A Delsarte–Yudin test of the cross-polytope in 11 dimensions as a ground state of 1/r⁴ on S¹⁰

N = 22 classical particles lie on the unit sphere in ℝ¹¹, and r is the chord between two. The energy E sums 1/r⁴ over all 231 pairs, and E₀ is its minimum. The candidate is the vectors in ℝ¹¹ with 1 entry ±1 and any others 0, normalized.

The bounds from lower degrees are rounded down.

A vector that shares j nonzero positions with a given one, i of them with the opposite sign, can be chosen in C(1, j) C(j, i) C(10, 1 − j) 2^(1 − j) ways, and the inner product is j − 2i.

With t = x·y = 1 − r²/2, a pair has f(t) = 1/(2 − 2t)². The zonal polynomials of S¹⁰ are P₁ = t, P₂ = (11t² − 1)/10, P₃ = (13t³ − 3t)/10, P₄ = (65t⁴ − 26t² + 1)/40, … Decimals are calculated from unrounded values, and then rounded.
t | partners n | f | P₂ | P₃ | P₄
−1 | 1 | 1/16 | 1 | −1 | 1
0 | 20 | 1/4 | −1/10 | 0 | 1/40
So E/N = ½ Σ n f = 81/32. The candidate's structure factors S_k = 1 + Σ n P_k are S₁ = 0, S₂ = 0, S₃ = 0, S₄ = 5/2, so it's a 3-design. Any configuration's S_k are sums of squares, and for h = Σ c_k P_k,
2E/N = 22c₀ − h(1) + Σ n (f − h) + Σ_(k≥1) c_k S_k.
A bound needs h ≤ f and c₁, c₂, … ≥ 0.

Equality needs h to touch f at each of the candidate's values of t, tangentially except at −1. That takes degree 2, which the design's strength covers. The divided differences of f at −1, 0, 0 are
order 0: 1/16, 1/4, 1/4
order 1: 3/16, 1/2
order 2: 5/16
Newton's products expand as
t + 1 = 1 + P₁
(t + 1)t = 1/11 + P₁ + (10/11) P₂
So h = 49/176 + (1/2) P₁ + (25/88) P₂. The slack f − h = (1/16)(t + 1)t²(7 − 5t)/(1 − t)² is nonnegative on [−1, 1).

Hence E₀/N ≥ (22c₀ − h(1))/2 = (22 × 49/176 − 17/16)/2. Both slack sums vanish exactly on the candidate, so it is a ground state, and E₀/N = 2.53125 exactly. Newton's products have no negative coefficient on P₁, P₂, …, so the proof works for every f with nonnegative derivatives: the candidate is universally optimal in Cohn and Kumar's sense.

Lower degrees give 2.39 (degree 1, contacts at −0.048).